Bounds on the lowest ²A₁ and ⁴E levels of He₂H₃⁴⁺ (centred tetrahedron, R = 2.5 bohr)

Three electrons move in the continuum around fixed nuclei: He(2), H(1), H(2) and H(3) form a regular tetrahedron, at a distance R from He(1) at its centre, where R = 2.5. In atomic units Ĥ = h₁ + h₂ + h₃ + 1/r₁₂ + 1/r₁₃ + 1/r₂₃, with h = −∇²/2 − 2/r_He(1) − 2/r_He(2) − 1/r_H(1) − 1/r_H(2) − 1/r_H(3). Energies omit the nuclear repulsion, 3·2/2.5 + 4/2.5 + 3·1/4.082 + 3·2/4.082 ≈ 6.205. The point group is C3v, with He(1) at (0, 0, 0.36), He(2) at (0, 0, −2.14) and H(1) at (2.36, 0, 1.19) and the others placed by symmetry. In each of the sectors ²A₁ (totally symmetric) and ⁴E (transforming like x), the levels are E₀ ≤ E₁ ≤ …, with each multiplet counted once. Enclose E₀.

Bounds are rounded outwards (lower ones and ρ down, upper ones up). Percentage gaps come from the printed numbers.

The simplest bound unites the centres. With the hydrogen-like g_A = −∇²/2 − 7/r_A, h = (2/7)g_He(1) + (2/7)g_He(2) + (1/7)g_H(1) + (1/7)g_H(2) + (1/7)g_H(3), so dropping the repulsion and filling each g's shells gives at least −55.125 for doublets (1s² 2s) and −36.75 for quartets (1s 2s 2p). The states of h below −1.23 are counted by the eigenvalues above 1 of its Birman–Schwinger kernel. Expanding that in 1925 Sturmians, with a bound on the rest, shows that eigenvalue number 23 is at most 0.965, so there are only 22: 9×a₁ + 6×e + a₂. Gaussian orbitals |i⟩ approximate those, and 2×e + 2×a₁ more allow for correlation. Bounds on their residuals prove h ≥ Σ eᵢ|i⟩⟨i| − 1.23(1 − P), where P projects on all 28. These are the main ones used below, with their radius about the centre of charge, their mean inverse distance from each kind of centre (which shows where they sit) and their e:

orbital | √⟨r²⟩ | ⟨1/r_He(1)⟩ | ⟨1/r_He(2)⟩ | ⟨1/r_H(1)⟩ | e
1a₁ | 0.976 | 1.94 | 0.45 | 0.39 | −4.015
2a₁ | 2.18 | 0.51 | 1.93 | 0.26 | −3.537
1e | 2.19 | 0.59 | 0.34 | 0.47 | −2.430
3a₁ | 2.46 | 0.62 | 0.29 | 0.50 | −2.343
4a₁ | 2.0 | 0.71 | 0.64 | 0.34 | −2.192
2e | 2.6 | 0.44 | 0.45 | 0.41 | −1.966
3e | 2.7 | 0.45 | 0.38 | 0.35 | −1.749
4e | 3.2 | 0.45 | 0.33 | 0.33 | −1.534
1a₂ | 3.5 | 0.32 | 0.25 | 0.33 | −1.270

Without repulsion a configuration has its bare energy, the sum of its e. Bazley's projection restores part of the repulsion: by Cauchy–Schwarz, 1/r₁₂ is at least the operator that is (Q r₁₂ Q)⁻¹ on a set Q of orbital pairs and 0 elsewhere. One use of it is to split Ĥ into pairs, as half the sum of hᵢ + hⱼ + 2/rᵢⱼ. Each term is then above −6.749 (³A₁) as a triplet and −6.775 (¹A₁) as a singlet. That gives (3/4)(−6.749 − 6.775) ≥ −10.143 for doublets, which have on average 3/2 pairs of each kind, and (3/2)(−6.749) ≥ −10.124 for quartets, whose three pairs are all triplets. With the three projected repulsions kept together, a state with an electron outside P is only known to lie above the other two electrons' bound plus that electron's −1.23. That is a ceiling on the bounds, at −7.226 − 1.23 = −8.456 for doublets and −7.145 − 1.23 = −8.375 for quartets. With all pairs in Q, the sectors with the lowest bounds are:

sector | lowest configuration | bare | configurations | E₀ ≥
²A₁ | (1a₁)² 2a₁ | −4.015 − 4.015 − 3.537 = −11.567 | 1387 | −9.751
²E | (1a₁)² 1e | −4.015 − 4.015 − 2.430 = −10.460 | 2432 | −8.858
²A₂ | (1a₁)² 1a₂ | −4.015 − 4.015 − 1.270 = −9.300 | 1057 | ceiling
⁴E | 1a₁ 2a₁ 1e | −4.015 − 3.537 − 2.430 = −9.982 | 1088 | −8.804
⁴A₁ | 1a₁ 2a₁ 3a₁ | −4.015 − 3.537 − 2.343 = −9.895 | 565 | −8.780
⁴A₂ | 1a₁ (1e)² | −4.015 − 2.430 − 2.430 = −8.875 | 535 | ceiling

The next bare energies in ²A₁ are 1a₁ (2a₁)² at −11.089, (1a₁)² 3a₁ at −10.373 and (1a₁)² 4a₁ at −10.222. The next bare energies in ⁴E are 1a₁ 2a₁ 2e at −9.518, 1a₁ 2a₁ 3e at −9.301 and 1a₁ 2a₁ 4e at −9.086. With Q limited to pairs of the lowest orbitals (47 s in all), the ceiling and the first two levels' bounds are:

orbitals | ²A₁ ceiling | E₀ ≥ | E₁ ≥ | ⁴E ceiling | E₀ ≥ | E₁ ≥
2 | −8.485 | −9.857 | −9.599 | −8.394 | −9.595 | −9.131
4 | −8.483 | −9.853 | −9.597 | −8.394 | −9.131 | −8.914
5 | −8.473 | −9.840 | −9.436 | −8.390 | −9.127 | −8.910
8 | −8.470 | −9.811 | −9.356 | −8.384 | −8.904 | −8.831
12 | −8.466 | −9.794 | −9.336 | −8.380 | −8.821 | −8.685
22 | −8.462 | −9.780 | −9.320 | −8.378 | −8.811 | ceiling
26 | −8.460 | −9.772 | −9.310 | −8.378 | −8.807 | ceiling
28 | −8.456 | −9.751 | −9.291 | −8.375 | −8.804 | ceiling

For a normalized ψ of K symmetrized correlated Gaussians, λ = ⟨Ĥ⟩ is an upper bound and r = (Ĥ − λ)ψ is the residual. If λ < ρ ≤ E₁, then (Ĥ − E₀)(Ĥ − ρ) ≥ 0, which gives Temple's E₀ ≥ λ − ‖r‖²/(ρ − λ). Even with half its kinetic energy, h is certified to stay above −7.5. So with T the electrons' kinetic energy and any s > 0, Ĥ + c ≥ (T + s)/2 for c = 22.5 + s/2. Dividing the product by Ĥ + c discounts the residual's short wavelengths, and gives the weighted bound E₀ ≥ λ − μ(ρ + c)/(ρ − λ) for a certified μ ≥ 2⟨r|(T + s)⁻¹|r⟩. Both norms are rounded up far enough to cover the rounding of λ.

²A₁ has ρ = −9.291, s = 5 and c = 25:

K | λ | ‖r‖² | μ | Temple's bound | weighted bound | seconds
1 | −8.991 | 12.1 | 0.769 | no bound | no bound | 0.2
2 | −9.236 | 12.0 | 0.537 | no bound | no bound | 0.5
4 | −9.513 | 9.56 | 0.186 | −52.6 | −22.675 | 1.3
8 | −9.588 | 7.12 | 0.0690 | −33.6 | −13.238 | 3.4
16 | −9.621 | 4.36 | 0.0265 | −22.9 | −10.883 | 9.6
32 | −9.633 | 3.21 | 0.0113 | −19.02 | −10.153 | 30
64 | −9.638 | 1.80 | 0.00298 | −14.83 | −9.773 | 100

In the last row ρ − λ = 0.347, so the weighted bound subtracts 0.00298·15.709/0.347 ≤ 0.135.

⁴E has ρ = −8.375, s = 5 and c = 25:

K | λ | ‖r‖² | μ | Temple's bound | weighted bound | seconds
1 | −8.104 | 9.40 | 0.714 | no bound | no bound | 0.2
2 | −8.348 | 9.32 | 0.467 | no bound | no bound | 0.3
4 | −8.624 | 9.23 | 0.233 | −45.7 | −24.181 | 0.7
8 | −8.725 | 6.34 | 0.0759 | −26.9 | −12.331 | 2.6
16 | −8.762 | 4.36 | 0.0295 | −20.1 | −10.030 | 7.9
32 | −8.775 | 2.57 | 0.0100 | −15.20 | −9.191 | 27
64 | −8.780 | 1.43 | 0.00262 | −12.32 | −8.888 | 100

In the last row ρ − λ = 0.405, so the weighted bound subtracts 0.00262·16.625/0.405 ≤ 0.108.

Here are the lower bounds together. In brackets is each one's gap to the best upper bound, relative to the ionization energy (the ion's ground energy, from a separate trial function, less this level's upper bound: −7.201 + 9.638 = 2.437 for ²A₁) and the mean electron repulsion (1.122 for ⁴E).

method | ²A₁ | ⁴E
united centres | −55.125 (1867%) | −36.75 (2493%)
bare | −11.567 (79%) | −9.982 (107%)
pairs | −10.143 (21%) | −10.124 (120%)
Bazley, 28 orbitals | −9.751 (4.6%) | −8.804 (2.1%)
Temple | −14.83 (213%) | −12.32 (316%)
weighted | −9.773 (5.5%) | −8.888 (9.6%)
E₀ ∈ | [−9.751, −9.638] | [−8.804, −8.780]

⁴E − ²A₁ is in [0.834, 0.971], and the first row whose bound on ⁴E proves that order is "Bazley, 28 orbitals". Adding at least 6.204 for the centres puts ²A₁ above −3.547, at least 1.300 above separated ground-state He + He⁺ + H⁺ + H⁺ + H⁺ (at most −(2 − 5/16)² − 2 ≤ −4.847, by a screened 1s² trial function). Adding at least 6.204 for the centres puts ⁴E above −2.600, at least 1.900 above separated ground-state He⁺ + He⁺ + H + H⁺ + H⁺ (−2 − 2 − 1/2 = −4.5). The lowest doublet is ²A₁, as the same methods give ²E ≥ −8.858 and at least −8.456 in every other sector. With only ⁴A₁ ≥ −8.780 from Bazley's projection, this does not prove ⁴E to be the lowest quartet. The last trial functions have these means, which are not bounds (Σ runs over the electrons or their pairs, and equivalent centres are averaged):

state | kinetic energy | r₁₂ | Σ1/rᵢⱼ | Σ1/r_He(1) | Σ1/r_He(2) | Σ1/r_H(1)
²A₁ | 4.947 | 2.30 | 1.746 | 3.761 | 2.828 | 1.051
⁴E | 4.684 | 3.03 | 1.122 | 2.857 | 2.682 | 1.170